A lower bound worked in full for the prop-2-eniminium ion (H₂CCHCHNH₂⁺) with C1–C2 at 2.7 Å, (4e, 4o)

The model geometry is planar Cs, with these bond lengths in Å: C1–C2 1.34; C2–C3 1.42; C3–N 1.29; C1–H1 1.08; C1–H2 1.08; C2–H3 1.08; C3–H4 1.09; N–H5 1.02; N–H6 1.02. Angles: C3–C2–C1 122°, N–C3–C2 124°, H3–C2–C1 121°, H1–C1–C2 121°, H2–C1–C2 122°, H4–C3–C2 118°, H5–N–C3 121°, H6–N–C3 122°. Dihedrals: N–C3–C2–C1 180°, C3–C2–C1–H1 180°, H5–N–C3–C2 0°. From there C1–C2 is set to 2.7 Å, the pieces moving rigidly. H is the Coulomb Hamiltonian of 4 electrons in the 4 natural orbitals of a ¹A′ CASSCF/6-31G solution, with 13 inner orbitals (12 a′, 1 a″) kept full.

Orbitals (Cs labels; main atomic weights):
1 (a′): σ(C1–C2); C2 2p 41%, C1 2p 35%
2 (a″): π(C1–C2); C1 2p 46%, C2 2p 42%
3 (a″): π*(C1–C2); C1 2p 53%, C2 2p 38%
4 (a′): σ*(C1–C2); C1 2p 41%, C2 2p 30%

With E_pq = Σ_σ a†_pσ a_qσ, and leaving out the constant energy of the nuclei and inner orbitals, H = Σ h_pq E_pq + ½ Σ (pq|rs)(E_pq E_rs − δ_qr E_ps). The integrals below, rounded to whole millihartrees (mEh), define this finite model, whose lower bounds say nothing about the continuum. Those not related to them by permutation symmetry are zero.
h₁₁ = −1681, h₂₂ = −1437, h₃₃ = −1417, h₄₄ = −1554, h₁₄ = −54, h₂₃ = 39
(11|11) = 450, (22|22) = 343, (33|33) = 360, (44|44) = 465, (11|22) = 346, (11|33) = 348, (11|44) = 448, (22|33) = 350, (22|44) = 359, (33|44) = 365
(12|12) = 23, (13|13) = 18, (14|14) = 183, (23|23) = 175, (24|24) = 22, (34|34) = 25
(11|14) = 27, (11|23) = −1, (12|13) = −1, (12|34) = −23, (13|24) = −19, (13|34) = −2, (14|22) = 4, (14|23) = −143, (14|33) = −12, (14|44) = 1, (22|23) = 11, (23|33) = 32, (23|44) = 23, (24|34) = 3

Enclose its lowest singlet energy E by a trial state and a certificate short enough to check.

Energy bounds are rounded outwards (lower ones down, upper ones up), and floors on eigenvalues and the certificate's constant are rounded down. Gaps come from the printed energies.

The determinant Φ with occupations |2200⟩ has E₀ = 2h₁₁ + 2h₂₂ + (11|11) + (22|22) + 4(11|22) − 2(12|12) = −4105. These orthogonal functions have its spin:
E₃₂²Φ/2, with coupling to Φ (23|23) = 175, lies −2h₂₂ + 2h₃₃ − (22|22) + (33|33) − 4(11|22) + 4(11|33) + 2(12|12) − 2(13|13) = 75 above it
E₄₁²Φ/2, with coupling to Φ (14|14) = 183, lies −2h₁₁ + 2h₄₄ − (11|11) + (44|44) − 4(11|22) + 4(22|44) + 2(12|12) − 2(24|24) = 323 above it
E₃₁²E₄₂²Φ/4, with coupling to Φ 0
E₃₁E₄₂Φ, with squared norm 4 and coupling to Φ 4(13|24) − 2(14|23) = 210
On Φ and these, H − E₀ has the lower triangle [0; 175, 75; 183, 0, 323; 0, 183, 175, 398; 210, 332, 332, 210, 276]. The coefficients 1, −0.98, −0.55, 0.38, 0.18 give E ≤ −4105 − 596.1349/2.5369 ≤ −4339.98. Full CI, which is numerically exact, gives E ≤ −4357.143, so the correlation energy E₀ − E is 252.143 mEh.

On 4 electrons, H is a sum over pairs of K = (h + h′)/3 + v, where h and h′ act on the pair's two electrons and v is their repulsion. A singlet has on average 3 singlet and 3 triplet pairs. Each costs at least K's lowest eigenvalue for its spin (the D condition). The normalized pair 11 has 2×(−1681)/3 + 450 = −670.7, and 12 has (−1681 − 1437)/3 + 346 ± 23. Here are K's blocks, as rounded lower triangles, each with a floor on its eigenvalues that was proved by exact elimination.
Singlet 11, 14, 22, 23, 33, 44: [−670.7; 12.7, −447.3; 23.0, 0, −615.0; −1.4, −42.0, 33.9, −426.3; 18.0, −2.8, 175.0, 63.6, −584.7; 183.0, −24.0, 22.0, 4.2, 25.0, −571.0] ≥ −812.7
Singlet 12, 13, 24, 34: [−670.3; 11.0, −666.7; −14.0, −166.0, −616.0; −162.0, −32.0, 39.0, −600.3] ≥ −809.3
Triplet 12, 13, 24, 34: [−716.3; 13.0, −702.7; 14.0, 120.0, −660.0; 124.0, 28.0, 33.0, −650.3] ≥ −812.3
Triplet 14, 23: [−813.3; −4.0, −776.3] ≥ −813.8
So E ≥ −3×812.7 − 3×813.8 = −4879.5, a gap of 207% of the correlation energy.

Holes give the Q condition. The full shell has the Fock elements F₁₁ = −1681 + 450 + 2×346 − 23 + 2×348 − 18 + 2×448 − 183 = 829, F₂₂ = −1437 + 343 + 2×346 − 23 + 2×350 − 175 + 2×359 − 22 = 796, F₃₃ = −1417 + 360 + 2×348 − 18 + 2×350 − 175 + 2×365 − 25 = 851, F₄₄ = −1554 + 465 + 2×448 − 183 + 2×359 − 22 + 2×365 − 25 = 1025, F₁₄ = −40 and F₂₃ = 124, and the energy tr(h + F) = −2588. Its 4 holes have −F for h and the same repulsion, and form 3 singlet and 3 triplet pairs.
Singlet 11, 14, 22, 23, 33, 44: [−102.7; 57.0, 13.0; 23.0, 0, −187.7; −1.4, −42.0, −42.9, −24.0; 18.0, −2.8, 175.0, −13.2, −207.3; 183.0, 20.3, 22.0, 4.2, 25.0, −218.3] ≥ −374.6
Singlet 12, 13, 24, 34: [−172.7; −43.3, −194.0; 17.3, −166.0, −226.0; −162.0, −0.7, −15.3, −235.3] ≥ −393.4
Triplet 12, 13, 24, 34: [−218.7; −41.3, −230.0; −17.3, 120.0, −270.0; 124.0, −3.3, −21.3, −285.3] ≥ −396.4
Triplet 14, 23: [−353.0; −4.0, −374.0] ≥ −374.8
So E ≥ −2588 − 3×393.4 − 3×396.4 = −4957.4, a gap of 238%.

Subtracting squares first does better. Let γ_pq = ⟨E_pq⟩ and Γ_pq,rs = Σ_στ ⟨a†_pσ a†_qτ a_sτ a_rσ⟩ = Γ_qp,sr = Γ_rs,pq in a real state, so that ⟨H⟩ = Σ h_pq γ_pq + ½ Σ (pr|qs) Γ_pq,rs. ‖B‖² is ⟨B†B⟩ summed over any spin components, P†_pq = a†_p↑a†_q↓ + a†_q↑a†_p↓ (one term if p = q), and T†_pq creates a normalized triplet pair.
s₁ = ‖E₁₄ − 0.67E₂₃ − 0.64E₃₂ + 0.56E₄₁‖² = 0.3136γ₁₁ + 0.4096γ₂₂ + 0.4489γ₃₃ + γ₄₄ + 1.3136Γ₁₄,₄₁ + 0.8585Γ₂₃,₃₂ + 1.12Γ₁₁,₄₄ − 2.0304Γ₁₂,₄₃ − 2.0568Γ₁₃,₄₂ + 0.8576Γ₂₂,₃₃
s₂ = ‖P†₁₃ − 0.75P†₁₂ − 0.71P†₂₄ + 0.52P†₃₄‖² = 4.674 − 1.5625γ₁₁ − 1.0666γ₂₂ − 1.2704γ₃₃ − 0.7745γ₄₄ − 2.105γ₁₄ + 2.2384γ₂₃ + 0.5625Γ₁₂,₁₂ + 0.5625Γ₁₂,₂₁ + Γ₁₃,₁₃ + Γ₁₃,₃₁ + 0.5041Γ₂₄,₂₄ + 0.5041Γ₂₄,₄₂ + 0.2704Γ₃₄,₃₄ + 0.2704Γ₃₄,₄₃ − 1.5Γ₁₂,₁₃ + 1.065Γ₁₂,₂₄ − 1.5Γ₁₂,₃₁ − 0.78Γ₁₂,₃₄ + 1.065Γ₁₂,₄₂ − 0.78Γ₁₂,₄₃ − 1.42Γ₁₃,₂₄ + 1.04Γ₁₃,₃₄ − 1.42Γ₁₃,₄₂ + 1.04Γ₁₃,₄₃ − 0.7384Γ₂₄,₃₄ − 0.7384Γ₂₄,₄₃
s₃ = ‖E₁₂ − 0.8E₃₄ + 0.74E₂₁ − 0.62E₄₃‖² = 0.5476γ₁₁ + γ₂₂ + 0.3844γ₃₃ + 0.64γ₄₄ + 1.5476Γ₁₂,₂₁ + 1.0244Γ₃₄,₄₃ + 1.48Γ₁₁,₂₂ − 2.424Γ₁₃,₂₄ − 2.5176Γ₁₄,₂₃ + 0.992Γ₃₃,₄₄
s₄ = ‖P†₁₁ + 0.72P†₁₄ + 0.43P†₄₄ − 0.35P†₂₃‖² = 2.4667 − 1.5184γ₁₁ − 0.1225γ₂₂ − 0.1225γ₃₃ − 0.7033γ₄₄ − 2.0592γ₁₄ + 0.5Γ₁₁,₁₁ + 0.5184Γ₁₄,₁₄ + 0.5184Γ₁₄,₄₁ + 0.1225Γ₂₃,₂₃ + 0.1225Γ₂₃,₃₂ + 0.09245Γ₄₄,₄₄ + 1.44Γ₁₁,₁₄ − 0.7Γ₁₁,₂₃ + 0.43Γ₁₁,₄₄ − 0.504Γ₁₄,₂₃ − 0.504Γ₁₄,₃₂ + 0.6192Γ₁₄,₄₄ − 0.301Γ₂₃,₄₄
s₅ = ‖P†₂₂ − 0.88P†₂₃ + 0.62P†₃₃ + 0.33P†₁₄‖² = 3.151 − 0.1089γ₁₁ − 1.7744γ₂₂ − 1.1588γ₃₃ − 0.1089γ₄₄ + 2.8512γ₂₃ + 0.1089Γ₁₄,₁₄ + 0.1089Γ₁₄,₄₁ + 0.5Γ₂₂,₂₂ + 0.7744Γ₂₃,₂₃ + 0.7744Γ₂₃,₃₂ + 0.1922Γ₃₃,₃₃ + 0.66Γ₁₄,₂₂ − 0.5808Γ₁₄,₂₃ − 0.5808Γ₁₄,₃₂ + 0.4092Γ₁₄,₃₃ − 1.76Γ₂₂,₂₃ + 0.62Γ₂₂,₃₃ − 1.0912Γ₂₃,₃₃
s₆ = ‖E₁₄ + 0.55E₄₁ − 0.48E₃₃ + 0.22E₁₁‖² = 0.3509γ₁₁ + 0.2304γ₃₃ + γ₄₄ + 0.44γ₁₄ + 0.0484Γ₁₁,₁₁ − 0.2112Γ₁₃,₁₃ + 1.3025Γ₁₄,₄₁ + 0.2304Γ₃₃,₃₃ + 0.682Γ₁₁,₁₄ + 1.1Γ₁₁,₄₄ − 1.488Γ₁₃,₄₃
s₇ = ‖E₂₃ + 0.65E₃₂ + 0.62E₄₄ − 0.25E₄₁‖² = 0.0625γ₁₁ + 0.4225γ₂₂ + γ₃₃ + 0.3844γ₄₄ − 0.31γ₁₄ + 0.0625Γ₁₄,₄₁ + 1.4225Γ₂₃,₃₂ + 0.3844Γ₄₄,₄₄ − 0.5Γ₁₂,₄₃ − 0.325Γ₁₃,₄₂ − 0.31Γ₁₄,₄₄ + 1.3Γ₂₂,₃₃ + 2.046Γ₂₄,₃₄
s₈ = ‖T†₁₄‖² = 3 − 1.5γ₁₁ − 1.5γ₄₄ + 0.5Γ₁₄,₁₄ − 0.5Γ₁₄,₄₁
s₉ = ‖E₂₂ − 0.95E₁₁ − 0.88E₄₄ + 0.81E₃₃‖² = 0.9025γ₁₁ + γ₂₂ + 0.6561γ₃₃ + 0.7744γ₄₄ + 0.9025Γ₁₁,₁₁ − 1.9Γ₁₂,₁₂ − 1.539Γ₁₃,₁₃ + 1.672Γ₁₄,₁₄ + Γ₂₂,₂₂ + 1.62Γ₂₃,₂₃ − 1.76Γ₂₄,₂₄ + 0.6561Γ₃₃,₃₃ − 1.4256Γ₃₄,₃₄ + 0.7744Γ₄₄,₄₄
s₁₀ = ‖P†₁₂ + 0.96P†₁₃ − 0.55P†₃₄ − 0.1P†₂₄‖² = 4.4682 − 1.9216γ₁₁ − 1.01γ₂₂ − 1.2241γ₃₃ − 0.3125γ₄₄ + 1.256γ₁₄ − 2.03γ₂₃ + Γ₁₂,₁₂ + Γ₁₂,₂₁ + 0.9216Γ₁₃,₁₃ + 0.9216Γ₁₃,₃₁ + 0.01Γ₂₄,₂₄ + 0.01Γ₂₄,₄₂ + 0.3025Γ₃₄,₃₄ + 0.3025Γ₃₄,₄₃ + 1.92Γ₁₂,₁₃ − 0.2Γ₁₂,₂₄ + 1.92Γ₁₂,₃₁ − 1.1Γ₁₂,₃₄ − 0.2Γ₁₂,₄₂ − 1.1Γ₁₂,₄₃ − 0.192Γ₁₃,₂₄ − 1.056Γ₁₃,₃₄ − 0.192Γ₁₃,₄₂ − 1.056Γ₁₃,₄₃ + 0.11Γ₂₄,₃₄ + 0.11Γ₂₄,₄₃

In ⟨H⟩ − 119.1s₁ − 11s₂ − 5s₃ − 34.3s₄ − 21.1s₅ − 15s₆ − 15s₇ − 26.1s₈ − 5s₉ − 3s₁₀, these coefficients change:
constant: −4.674×11 − 2.4667×34.3 − 3.151×21.1 − 3×26.1 − 4.4682×3 ≥ −294.22
γ₁₁: −1681 − 0.3136×119.1 + 1.5625×11 − 0.5476×5 + 1.5184×34.3 + 0.1089×21.1 − 0.3509×15 − 0.0625×15 + 1.5×26.1 − 0.9025×5 + 1.9216×3 ≈ −1615.32
γ₂₂: −1437 − 0.4096×119.1 + 1.0666×11 − 5 + 0.1225×34.3 + 1.7744×21.1 − 0.4225×15 − 5 + 1.01×3 ≈ −1445.72
γ₃₃: −1417 − 0.4489×119.1 + 1.2704×11 − 0.3844×5 + 0.1225×34.3 + 1.1588×21.1 − 0.2304×15 − 15 − 0.6561×5 + 1.2241×3 ≈ −1447.82
γ₄₄: −1554 − 119.1 + 0.7745×11 − 0.64×5 + 0.7033×34.3 + 0.1089×21.1 − 15 − 0.3844×15 + 1.5×26.1 − 0.7744×5 + 0.3125×3 ≈ −1625.91
γ₁₄: −108 + 2.105×11 + 2.0592×34.3 − 0.44×15 + 0.31×15 − 1.256×3 ≈ −19.93
γ₂₃: 78 − 2.2384×11 − 2.8512×21.1 + 2.03×3 ≈ −0.69
Γ₁₁,₁₁: 225 − 0.5×34.3 − 0.0484×15 − 0.9025×5 ≈ 202.61
Γ₁₂,₁₂: 346 − 0.5625×11 + 1.9×5 − 3 ≈ 346.31
Γ₁₂,₂₁: 23 − 0.5625×11 − 1.5476×5 − 3 ≈ 6.07
Γ₁₃,₁₃: 348 − 11 + 0.2112×15 + 1.539×5 − 0.9216×3 ≈ 345.1
Γ₁₃,₃₁: 18 − 11 − 0.9216×3 ≈ 4.24
Γ₁₄,₁₄: 448 − 0.5184×34.3 − 0.1089×21.1 − 0.5×26.1 − 1.672×5 ≈ 406.51
Γ₁₄,₄₁: 183 − 1.3136×119.1 − 0.5184×34.3 − 0.1089×21.1 − 1.3025×15 − 0.0625×15 + 0.5×26.1 ≈ −0.95
Γ₂₂,₂₂: 171.5 − 0.5×21.1 − 5 = 155.95
Γ₂₃,₂₃: 350 − 0.1225×34.3 − 0.7744×21.1 − 1.62×5 ≈ 321.36
Γ₂₃,₃₂: 175 − 0.8585×119.1 − 0.1225×34.3 − 0.7744×21.1 − 1.4225×15 ≈ 30.87
Γ₂₄,₂₄: 359 − 0.5041×11 + 1.76×5 − 0.01×3 ≈ 362.22
Γ₂₄,₄₂: 22 − 0.5041×11 − 0.01×3 ≈ 16.42
Γ₃₃,₃₃: 180 − 0.1922×21.1 − 0.2304×15 − 0.6561×5 ≈ 169.21
Γ₃₄,₃₄: 365 − 0.2704×11 + 1.4256×5 − 0.3025×3 ≈ 368.25
Γ₃₄,₄₃: 25 − 0.2704×11 − 1.0244×5 − 0.3025×3 ≈ 16
Γ₄₄,₄₄: 232.5 − 0.09245×34.3 − 0.3844×15 − 0.7744×5 ≈ 219.69
Γ₁₁,₁₄: 54 − 1.44×34.3 − 0.682×15 ≈ −5.62
Γ₁₁,₂₂: 23 − 1.48×5 = 15.6
Γ₁₁,₂₃: −2 + 0.7×34.3 = 22.01
Γ₁₁,₄₄: 183 − 1.12×119.1 − 0.43×34.3 − 1.1×15 ≈ 18.36
Γ₁₂,₁₃: −2 + 1.5×11 − 1.92×3 = 8.74
Γ₁₂,₂₄: −1.065×11 + 0.2×3 ≈ −11.12
Γ₁₂,₃₁: −2 + 1.5×11 − 1.92×3 = 8.74
Γ₁₂,₃₄: −38 + 0.78×11 + 1.1×3 = −26.12
Γ₁₂,₄₂: 8 − 1.065×11 + 0.2×3 ≈ −3.12
Γ₁₂,₄₃: −286 + 2.0304×119.1 + 0.78×11 + 0.5×15 + 1.1×3 ≈ −24.8
Γ₁₃,₂₄: −46 + 1.42×11 + 2.424×5 + 0.192×3 ≈ −17.68
Γ₁₃,₃₄: −4 − 1.04×11 + 1.056×3 ≈ −12.27
Γ₁₃,₄₂: −286 + 2.0568×119.1 + 1.42×11 + 0.325×15 + 0.192×3 ≈ −19.96
Γ₁₃,₄₃: −24 − 1.04×11 + 1.488×15 + 1.056×3 ≈ −9.95
Γ₁₄,₂₂: −0.66×21.1 ≈ −13.93
Γ₁₄,₂₃: −46 + 2.5176×5 + 0.504×34.3 + 0.5808×21.1 ≈ −3.87
Γ₁₄,₃₂: −38 + 0.504×34.3 + 0.5808×21.1 ≈ −8.46
Γ₁₄,₃₃: −4 − 0.4092×21.1 ≈ −12.63
Γ₁₄,₄₄: 2 − 0.6192×34.3 + 0.31×15 ≈ −14.59
Γ₂₂,₂₃: 22 + 1.76×21.1 ≈ 59.14
Γ₂₂,₃₃: 175 − 0.8576×119.1 − 0.62×21.1 − 1.3×15 ≈ 40.28
Γ₂₃,₃₃: 64 + 1.0912×21.1 ≈ 87.02
Γ₂₃,₄₄: 6 + 0.301×34.3 ≈ 16.32
Γ₂₄,₃₄: 46 + 0.7384×11 − 2.046×15 − 0.11×3 ≈ 23.1
Γ₂₄,₄₃: 6 + 0.7384×11 − 0.11×3 ≈ 13.79
Γ₃₃,₄₄: 25 − 0.992×5 = 20.04
Sharing each, unrounded, among its equal moments gives new integrals, and a new K.
Singlet 11, 14, 22, 23, 33, 44: [−671.66; −8.67, −674.85; 15.60, −9.85, −651.91; 15.56, −6.16, 41.65, −612.28; 18.00, −8.93, 40.28, 61.37, −626.80; 18.36, −15.01, 22.00, 11.54, 20.04, −644.56] ≥ −683.18
Singlet 12, 13, 24, 34: [−667.96; 8.62, −671.71; −10.44, −18.82, −645.23; −25.46, −14.43, 18.33, −640.34] ≥ −683.16
Triplet 12, 13, 24, 34: [−680.11; −0.12, −680.18; −0.68, 1.14, −678.08; −0.66, 2.16, 4.54, −672.33] ≥ −680.75
Triplet 14, 23: [−672.95; 2.29, −674.03] ≥ −675.85
So E ≥ −294.22 − 3×683.18 − 3×680.75 = −4386.01, a gap of 11%, and with the short trial state −4386.01 ≤ E ≤ −4339.98.

What each square buys, with the weights optimized afresh each time:
square | E ≥ with those up to it | E ≥ with all but it
s₁ | −4483.4 | −4856
s₂ | −4466.5 | −4398.0
s₃ | −4457.0 | −4407.8
s₄ | −4454.5 | −4419.7
s₅ | −4435.7 | −4421.6
s₆ | −4421.5 | −4399.4
s₇ | −4413.1 | −4403.4
s₈ | −4407.7 | −4407.9
s₉ | −4387.0 | −4407.7
s₁₀ | −4383.9 | −4387.0

A semidefinite program over all squares of aa, a†a† and a†a (DQG) certifies −4362.73 (a gap of 2.2%, in 0.02 s). Adding T1 and T2′, the sums of two squares of cubic operators whose three-electron terms cancel, gives −4358.130 (a gap of 0.39%, in 0.05 s).